Torsional levels of ethyl formate

Let φ be the C–C–O–C dihedral angle of ethyl formate (SMILES CCOC=O), with the dihedral O–C–O–C near 0°. In cm⁻¹, on 2π-periodic functions,

H = −(d/dφ)F(d/dφ) + V, F = 1.18 + 0.16 cos φ + 0.21 cos 2φ + 0.07 cos 3φ,
V = 691 + 898 cos φ + 602 cos 2φ + 390 cos 3φ − 22 cos 4φ − 17 cos 5φ.

V was fitted to MP2/def2-TZVP energies along a relaxed scan (rms error 3 cm⁻¹), and F to the inverse reduced moment of inertia; the rounded numbers define H. Let E₀ < E₁ < … be the levels whose states are even in φ. Bound the ground level E₀ and the spacings above it, and find what they prove about the shape of ethyl formate. All claims are about this model, not about experiment.

Bounds, including derived ones, the tabulated min U and any figure marked "at least", are rounded outwards (lower ones down, upper ones up). Percentages come from the printed numbers.

Between 0° and 180°, V peaks at 0° (2542.0) and 127° (366.0). The well at 84° has V = 46.901 and V″ = 3897.44, so its harmonic quantum is √(2·0.969770·3897.44) = 86.944 and its harmonic ground level 90.373. The well at 180° has V = 0.000 and V″ = 1927.00, so its harmonic quantum is √(2·1.16000·1927.00) = 66.863 and its harmonic ground level 33.432.

For any S(φ), Barta's inequality with exp S gives E₀ ≥ min U, where U = V − (FS′)′ − FS′². A cosine series S makes U a polynomial in cos φ, whose minimum is checked by Sturm's theorem.

S = −6 cos φ gives U ≈ 671.6 + 890.7 cos φ + 618.9 cos 2φ + 388.3 cos 3φ − 20.9 cos 4φ − 16.4 cos 5φ, with the minima 12.1 at 84° and 7.0 at 180°.

S = −2.5 cos φ + 5.18 cos 2φ gives a U with the minima 26.89 at 84° and 26.94 at 180°.

S = −4.66 cos φ + 4.1 cos 2φ − 0.77 cos 3φ gives a U with the minima 32.301 at 85° and 32.264 at 173°.

cosines in S | best min U found | distance to the upper bound 32.709025, relative to the zero-point energy 32.7 | time
1 | 6.9 | 79% | 80 ms
2 | 26.8 | 18% | 100 ms
3 | 32.26 | 1.4% | 100 ms
4 | 32.694 | 0.046% | 200 ms
6 | 32.70855 | 0.0015% | 500 ms

Excited levels need another argument. Keep cos mφ for m ≤ M. Within the omitted waves H ≥ 0.96m², and only the first 5 of them couple back, so a finite matrix bounds every level from below. That floor passes E₁ only from m ≈ √(89.80/0.96) = 9.7. The upper ends are Ritz values, and the results after this table use M = 40. Rows that would repeat the one above are left out.

M | E₀ | E₁ | time
8 | [−281, 38] | [17, 104] | 9 ms
16 | [−99, 33] | [32, 91] | 20 ms
24 | [32.709023, 32.709025] | [89.8016, 89.8045] | 20 ms
32 | [32.709024, 32.709025] | [89.804056, 89.804057] | 30 ms

In this table Barta's bound with 4 cosines is passed at M = 24. The lowest harmonic level, 33.432, is too high by at least 0.72.

With E₁ in [89.804056, 89.804057], the spacing E₁ − E₀ is 57.095 to 57.096. The same truncation works in the other sector, where the bounds are subtracted before rounding. Among sin mφ, the lowest level is 57.095 to 57.096 above E₀. E₀ is about 333.3 below the lowest peak, at 127°.

Which levels belong to the well at 84°? A Ritz vector's residual, over the certified distance to the neighbouring levels, bounds the error in any probability (Davis–Kahan), here by 3×10⁻⁶. The weights from 0° to 127°, with its symmetric images, are:

level | energy | weight
E₀ | [32.709024, 32.709025] | ≤ 0.001
E₁ | [89.804056, 89.804057] | ≥ 0.999

So E₁ is the first of these levels to lie mostly in that range, and it is below the well's rim, 366.0. That conformer of ethyl formate is 57.095 to 57.096 cm⁻¹ above the ground level. Against the well at 180°, the minima alone would say 46.90, and the harmonic levels 56.94.

Gaps and ratios use the printed bounds unless stated. Intermediate decimals and uncertified values are each rounded from full precision, but the harmonic levels and the differences between wells use the printed ones.